Handy–Bessis bounds for the potential −3/r + 2r³ + 0.5r⁴ (five dimensions, ℓ = 1)

A particle in five dimensions has H = p² + V(r), with V = −3/r + 2r³ + 0.5r⁴ and ħ = 2m = 1. Its angular momentum is ℓ = 1. Bound the lowest level of this sector, E₀.

Bounds, including derived ones, are rounded outwards (lower ones down, upper ones up). Widths and widening factors come from the printed numbers.

The reduced radial function u obeys −u″ + Uu = Eu, with U = 6r⁻² − 3r⁻¹ + 2r³ + 0.5r⁴, and vanishes at the origin like r³. The lowest state has no node, so μₜ = ∫rᵗ Gu dr, with G = r³, are the moments of a positive measure. For a test function Gh, (H − E)Gh = GR with
  R = −h″ − 6r⁻¹h′ + (0.5r⁴ + 2r³ − 3r⁻¹ − E)h.
At E = E₀, ∫GRu dr = 0. Taking h = rᵗ gives
  0.5μₜ₊₄ + 2μₜ₊₃ − Eμₜ − 3μₜ₋₁ − t(t + 5)μₜ₋₂ = 0
With μ₀ = 1, in terms of E, μ₁, μ₋₁, μ₂ and μ₃,
  μ₄ = 2E + 6μ₋₁ − 4μ₃
  μ₅ = 6 − 8E + 2Eμ₁ − 12μ₋₁ + 16μ₃
  μ₆ = 4 + 32E + 6μ₁ − 8Eμ₁ + 48μ₋₁ + 2Eμ₂ − 64μ₃
  μ₇ = −16 − 128E + 24μ₁ + 32Eμ₁ − 192μ₋₁ + 6μ₂ − 8Eμ₂ + 256μ₃ + 2Eμ₃

Their Hankel matrix must be positive, also when weighted by r⁻¹. For instance,
  μ₂μ₄ − μ₃² = 2Eμ₂ − 4μ₂μ₃ + 6μ₂μ₋₁ − μ₃² ≥ 0
  μ₃μ₅ − μ₄² = −4E² + 6μ₃ + 8Eμ₃ − 24Eμ₋₁ + 2Eμ₁μ₃ + 36μ₃μ₋₁ − 36μ₋₁² ≥ 0
Where that fails, some h has R > 0, which the integral above forbids at E₀. At E = 7.6,
  h = r² − 3.8r + 3.8
  h′ = 2r − 3.8
  h″ = 2
  R = 0.5r⁶ + 0.1r⁵ − 5.7r⁴ + 7.6r³ − 7.6r² + 25.88r − 31.48 + 11.4r⁻¹
R is positive for r > 0, with minimum 0.096 at r ≈ 1.88. As h > 0 too, the local energy E + R/h exceeds E, and E₀ > 7.6 (Barta).
At E = 10.95,
  h = r⁶ − 12r⁵ + 57r⁴ − 132.3r³ + 143.5r² − 41.43r − 24.87
  h′ = 6r⁵ − 60r⁴ + 228r³ − 396.9r² + 287r − 41.43
  h″ = 30r⁴ − 240r³ + 684r² − 793.8r + 287
  R = 0.5r¹⁰ − 4r⁹ + 4.5r⁸ + 47.85r⁷ − 203.8r⁶ + 394.685r⁵ − 749.445r⁴ + 1827.945r³ − 3226.425r² + 3198.3585r − 1612.3835 + 323.19r⁻¹
R is positive for r > 0, with minimum 0.012 at r ≈ 1.40. Here h changes sign at r ≈ 2.21. Kept only where h < 0, so that hR < 0, the test function is a trial state of energy below E, so E₀ < 10.95.
The table has the best bounds found as more moments are used, each with an exactly checked h. Diagonalization guides the search for E. The interval's width is relative to the first excitation energy in this sector, E₁ − E₀ ≈ 10.9.

moments up to | matrix size | E₀ | width | seconds
r⁴ | 3 | none | — | 0.02
r⁶ | 4 | ≥ 7.8 | — | 0.03
r⁸ | 5 | [10.0, 15.4] | 0.50 | 0.05
r¹⁰ | 6 | [10.41, 10.91] | 0.046 | 0.06
r¹² | 7 | [10.767, 10.89] | 0.011 | 0.07
r¹⁴ | 8 | [10.769, 10.7911] | 0.0020 | 0.09
r¹⁶ | 9 | [10.7848, 10.7887] | 3.6×10⁻⁴ | 0.1
r²⁰ | 11 | [10.78608, 10.786182] | 9.4×10⁻⁶ | 0.2
r²⁴ | 13 | [10.7861365, 10.7861392] | 2.5×10⁻⁷ | 0.2

With moments up to r¹⁰: leaving out the matrix weighted by r⁻¹ widens the interval to [−10.3, 23.7], by a factor of 68. Any positive factor may multiply both the measure and the test function, which changes the recursion. With moments up to r¹⁰, and factors scaled to the diagonalized state's size:

factor | E₀ | width
exp(−r) | [10.69, 11.15] | 0.042
exp(−3r) | [10.56, 10.85] | 0.027
exp(−8r) | [10.57, 12.3] | 0.16
exp(−0.5r²) | [10.776, 10.86] | 0.0077
exp(−1.3r²) | [10.7854, 10.795] | 8.8×10⁻⁴
exp(−3r²) | [−148.3, 12.0] | 15

With the factor exp(−1.3r²),
  R = −h″ + (5.2r − 6r⁻¹)h′ + (0.5r⁴ + 2r³ − 6.76r² + 18.2 − 3r⁻¹ − E)h
  0.5μₜ₊₄ + 2μₜ₊₃ − 6.76μₜ₊₂ + [2.6(2t + 7) − E]μₜ − 3μₜ₋₁ − t(t + 5)μₜ₋₂ = 0
At E = 10.7,
  h = r⁴ − 8r³ + 19r² − 16r + 21.5
  h′ = 4r³ − 24r² + 38r − 16
  h″ = 12r² − 48r + 38
  R = 0.5r⁸ − 2r⁷ − 13.26r⁶ + 84.08r⁵ − 121.39r⁴ − 36.64r³ + 182.76r² − 68.2r − 56.75 + 31.5r⁻¹
R is positive for r > 0, with minimum 0.17 at r ≈ 1.34. Also h > 0, so E₀ > 10.7.
At E = 10.8,
  h = r⁴ + 3r³ − 15.85r² + 15.2r − 35
  h′ = 4r³ + 9r² − 31.7r + 15.2
  h″ = 12r² + 18r − 31.7
  R = 0.5r⁸ + 3.5r⁷ − 8.685r⁶ − 44.38r⁵ + 148.246r⁴ − 106.752r³ − 90.53r² + 167.07r − 82.7 + 13.8r⁻¹
R is positive for r > 0, with minimum 0.056 at r ≈ 1.05. Here h changes sign at r ≈ 2.66, so E₀ < 10.8.

moments up to | E₀ with this factor | width | seconds
r⁴ | none | — | 0.03
r⁶ | [10.0, 11.5] | 0.14 | 0.04
r⁸ | [10.71, 10.798] | 0.0081 | 0.05
r¹⁰ | [10.7854, 10.795] | 8.8×10⁻⁴ | 0.06
r¹² | [10.7856, 10.78639] | 7.2×10⁻⁵ | 0.07
r¹⁴ | [10.786093, 10.786164] | 6.5×10⁻⁶ | 0.09
r¹⁶ | [10.7861377, 10.786145] | 6.7×10⁻⁷ | 0.1
r²⁰ | [10.7861386, 10.7861387] | 9.2×10⁻⁹ | 0.2

Perturbation theory about the Coulomb potential −18/r, whose lowest state is r³ exp(−3r), multiplies that state by 1 + h₁ + h₂ + …, with
  h₁ = (1800r − 340r² − 170r³ − 85r⁴ − 12r⁵)/720
  h₂ = (688900100r² − 154509950r³ − 40983775r⁴ − 6614580r⁵ + 18671100r⁶ + 9554940r⁷ + 2524095r⁸ + 410760r⁹ + 27216r¹⁰)/195955200
Its partial sums, of the terms as rounded, compare with the best bounds on E₀ as follows.

order | energy term | sum | (sum − nearer bound)/(E₁ − E₀)
0 and 1 | 227/18 ≈ 12.61 | 12.61 | 0.17
2 | ≈ −11.72 | 0.89 | −0.91
3 | ≈ 176.29 | 177.18 | 15

Let E* be the lowest level for ℓ = 2. With test functions r⁴ exp(−1.3r²) h,
  R = −h″ + (5.2r − 8r⁻¹)h′ + (0.5r⁴ + 2r³ − 6.76r² + 23.4 − 3r⁻¹ − E)h
  0.5μₜ₊₄ + 2μₜ₊₃ − 6.76μₜ₊₂ + [2.6(2t + 9) − E]μₜ − 3μₜ₋₁ − t(t + 7)μₜ₋₂ = 0
  μ₄ = −46.8 + 2E + 6μ₋₁ + 13.52μ₂ − 4μ₃
  μ₅ = 193.2 − 8E − 57.2μ₁ + 2Eμ₁ − 8μ₋₁ − 54.08μ₂ + 29.52μ₃
  μ₆ = (−855960 + 36900E + 146750μ₁ − 5000Eμ₁ + 70700μ₋₁ + 207194μ₂ + 1250Eμ₂ − 107600μ₃)/625
At E = 15.83,
  h = r⁴ − 7r³ + 15r² − 12r + 14
  h′ = 4r³ − 21r² + 30r − 12
  h″ = 12r² − 42r + 30
  R = 0.5r⁸ − 1.5r⁷ − 13.26r⁶ + 71.32r⁵ − 90.03r⁴ − 56.07r³ + 151.91r² + 11.76r − 128.02 + 54r⁻¹
R is positive for r > 0, with minimum 0.13 at r ≈ 0.839. Also h > 0, so E* > 15.83.
At E = 16.6,
  h = r² − 2.5r − 1
  h′ = 2r − 2.5
  h″ = 2
  R = 0.5r⁶ + 0.75r⁵ − 12.26r⁴ + 14.9r³ + 23.96r² − 33r − 17.3 + 23r⁻¹
R is positive for r > 0, with minimum 0.28 at r ≈ 1.10. Here h changes sign at r ≈ 2.85, so E* < 16.6.
Moments up to r²⁰ put E* in [15.9282900, 15.9282902], and E* − E₀ in [5.1421513, 5.1421516].